Weighted cluster bounds for the spinless t–V model on the Lieb ladder at n = 1/2

Spinless fermions move on an infinite one-dimensional lattice with sites A, B, C, D and E in each cell. Each cell's bonds, with the far end's cell offset in brackets, are of two types:
  α: A–C, B–D, C–A(1), D–B(1)
  β: A–E, B–E
Coordination numbers are 3 for A and B, and 2 for C, D and E.

  H = Σ_bonds [−t T_ij + V q_i q_j],

with T_ij = c†_i c_j + h.c. and q_i = n_i − ½. Here t = 1 and V = −1. There are n = 1/2 fermions per site, or 5/2 per cell, and e is the ground-state energy per site. How well do clusters of 2 to 14 sites bound e from below?

Bounds are rounded outwards (lower ones down, upper ones up). Unless stated otherwise, gaps and percentages come from the printed numbers.

Single bonds. First write H as a sum of two-site operators h.
  α, 4 per cell (1 = A, 2 = C): h = −T_12 − q_1 q_2. With N = 0 to 2 fermions the lowest levels are −0.25, −0.75 and −0.25.
  β, 2 per cell (1 = A, 2 = E): the same h as α.
The minima add, so e ≥ [4 × (−0.75) + 2 × (−0.75)]/5 = −0.9000.

Upper bounds come from trial states. Uncorrelated sites, filled at random, have energy 0. A Hartree–Fock state in a quadrupled cell (densities that differ by up to 0.40 on equivalent sites) gives e ≤ −0.5650. Matrix-product states of bond dimension 16 and 40 give e ≤ −0.5751 and −0.5760. Large domains of trial states with densities 2/5 and 3/5 give e ≤ −0.5794. A gap is the distance from a lower bound to −0.5794, relative to the energy 0.5794 gained over the uncorrelated sites.

Anderson's clusters. Averaging a ground state over the lattice's symmetries keeps its energy and gives equivalent terms equal means. The equivalent sites are A ~ B and C ~ D. So if a cluster operator h has the same total coefficient, for each type of term, as one cell of H, then 5e = ⟨h⟩, which is at least the lowest level λ of h over all sectors of particle number. Particle–hole symmetry makes a chemical potential unnecessary. A cluster's means refer to the lowest state of h, or to a mixture if there are several. The table gives the lower bound on e when each total is shared equally, and when the shares are optimized. Sites are named by position, so B1 is site B of cell 1.
row | sites | shape | bonds | largest sector | equal weights | optimized | gap | seconds
(a) | A0 C0 E0 | path | 1α 1β | 3 | −0.7279 | −0.7279 | 26% | <0.1
(b) | A0 B0 C0 E0 | path | 1α 2β | 6 | −0.7844 | −0.7279 | 26% | <0.1
(c) | C0 A1 C1 E1 | star | 2α 1β | 6 | −0.6212 | −0.6212 | 7.2% | <0.1
(d) | A0 B0 C0 D0 E0 | path | 2α 2β | 10 | −0.7207 | −0.7207 | 24% | <0.1
(e) | C0 A1 B1 C1 E1 | tree | 2α 2β | 10 | −0.6606 | −0.6127 | 5.7% | <0.1
(f) | C0 D0 A1 B1 C1 E1 | tree | 3α 2β | 20 | −0.6482 | −0.6127 | 5.7% | <0.1
(g) | A0 C0 A1 B1 C1 E1 | tree | 3α 2β | 20 | −0.6836 | −0.6105 | 5.4% | <0.1
(h) | C0 D0 A1 B1 C1 D1 E1 | tree | 4α 2β | 35 | −0.6094 | −0.6094 | 5.2% | <0.1
(i) | A0 C0 A1 B1 C1 E1 A2 | tree | 4α 2β | 35 | −0.6711 | −0.6097 | 5.2% | <0.1
(j) | A0 B0 C0 D0 E0 A1 B1 E1 | 8-ring | 4α 4β | 70 | −0.6522 | −0.6522 | 13% | <0.1
(k) | A0 C0 D0 A1 B1 C1 D1 E1 | tree | 5α 2β | 70 | −0.6289 | −0.6044 | 4.3% | 0.2
(l) | A0 B0 C0 D0 E0 A1 B1 C1 E1 | 8-ring, one dangling site | 5α 4β | 126 | −0.6396 | −0.6098 | 5.2% | 0.6
(m) | A0 B0 C0 D0 A1 B1 C1 D1 E1 | tree | 6α 2β | 126 | −0.6451 | −0.6024 | 4.0% | 0.2
(n) | A0 B0 C0 D0 E0 A1 B1 C1 D1 E1 | 8-ring, two dangling sites | 6α 4β | 252 | −0.6240 | −0.6021 | 3.9% | 0.4
(o) | C0 D0 A1 B1 C1 D1 E1 A2 B2 C2 D2 E2 | 8-ring, four dangling sites | 8α 4β | 924 | −0.5971 | −0.5942 | 2.6% | 0.5
(p) | A0 B0 C0 D0 E0 A1 B1 C1 D1 E1 A2 B2 C2 E2 | two 8-rings, one dangling site | 9α 6β | 3432 | −0.6141 | −0.5952 | 2.7% | 14
(q) | A0 B0 C0 D0 A1 B1 C1 D1 E1 A2 B2 C2 D2 E2 | 8-ring, six dangling sites | 10α 4β | 3432 | −0.6172 | −0.5914 | 2.1% | 4
With equal weights (b), (d), (e), (f), (g), (i), (j), (k), (l), (m), (n), (p) and (q) each lose to some smaller cluster. Optimized, (o) with 12 sites beats every equal-weight row. At equal size, optimized (k) beats (j), (m) beats (l) and (q) beats (p) despite having fewer bonds.

Number the sites as listed, from 1. Row (b) has bonds α 13, β 14 24. Its optimized weights round to
  h = −4 T_13 − 1.98 T_14 − 0.02 T_24 − 4 q_1 q_3 − 1.94 q_1 q_4 − 0.06 q_2 q_4.
With 0, 1, 2, … fermions the lowest levels are about −1.50, −3.641, −3.638, −3.641, −1.50. The proved minimum gives e ≥ −3.6415/5 = −0.7283. A separate certificate, not shown, has less rounded coefficients, and its own minimum over all particle numbers gives −0.7279.

Row (e) has bonds α 12 24, β 25 35. Its optimized weights round to
  h = −4(T_12 + T_24)/2 − 1.67 T_25 − 0.33 T_35 − 4(q_1 q_2 + q_2 q_4)/2 − 1.33 q_2 q_5 − 0.67 q_3 q_5.
The levels are about −1.50, −3.065, −3.062, −3.062, −3.065, −1.50. The proved minimum gives e ≥ −3.0654/5 ≥ −0.6131. A separate certificate with less rounded coefficients gives −0.6127.

Row (g) has bonds α 12 23 35, β 36 46. Its optimized weights round to
  h = −0.33 T_12 − 1.85 T_23 − 1.82 T_35 − 1.75 T_36 − 0.25 T_46 − 0.74 q_1 q_2 − 1.58 q_2 q_3 − 1.68 q_3 q_5 − 1.41 q_3 q_6 − 0.59 q_4 q_6.
The levels are about −1.50, −3.053, −3.053, −3.052, −3.053, −3.053, −1.50. The proved minimum gives e ≥ −3.0532/5 ≥ −0.6107. A separate certificate with less rounded coefficients gives −0.6105.

Row (m) has bonds α 13 24 35 46 57 68, β 59 69. In its certificate, h is the sum over rows of the coefficient times the average of the operators.
operators | equal share | mean at equal shares (uncertified) | optimized coefficient, rounded
T_ij on α bonds, total −4:
  T_13, T_24 | 1/3 | 0.88 | −0.36
  T_35, T_46 | 1/3 | 0.43 | −1.83
  T_57, T_68 | 1/3 | 0.60 | −1.81
q_i q_j on α bonds, total −4:
  q_1 q_3, q_2 q_4 | 1/3 | −0.19 | −0.8
  q_3 q_5, q_4 q_6 | 1/3 | −0.03 | −1.55
  q_5 q_7, q_6 q_8 | 1/3 | −0.07 | −1.65
The terms that leave no choice add −2(T_59 + T_69)/2 − 2(q_5 q_9 + q_6 q_9)/2.
The levels are about −1.50, −2.42, −3.010, −3.012, −3.011, −3.011, −3.012, −3.010, −2.42, −1.50. The proved minimum gives e ≥ −3.0123/5 ≥ −0.6025. A separate certificate with less rounded coefficients gives −0.6024. Equal weights let ⟨T_13⟩ exceed ⟨T_35⟩ by 0.45, and the optimum brings both to about 0.58.

Reweighting (m) gains 0.0427, or 65% of its gap at equal weights. By the unrounded bounds of separate runs, reweighting only T_ij gives 99% of that gain and only q_i q_j gives 86%.

The gap 0.0230 of (m) splits among the terms of H by the difference of their uncertified means:
term | coefficient per site | mean in the bound | in the best trial state | part of the gap
T_ij on α bonds | −0.8 | 0.576 | 0.529 | 0.038
T_ij on β bonds | −0.4 | 0.510 | 0.520 | −0.004
q_i q_j on α bonds | −0.8 | −0.059 | −0.044 | −0.012
q_i q_j on β bonds | −0.4 | −0.038 | −0.041 | 0.001

Result: −0.5914 ≤ e ≤ −0.5794, a gap of 2.1%. The lower bound comes from row (q), by a separate certificate that is not shown. The best single-domain mean-field energy found, −0.5650, is too high by 0.0144 to 0.0264.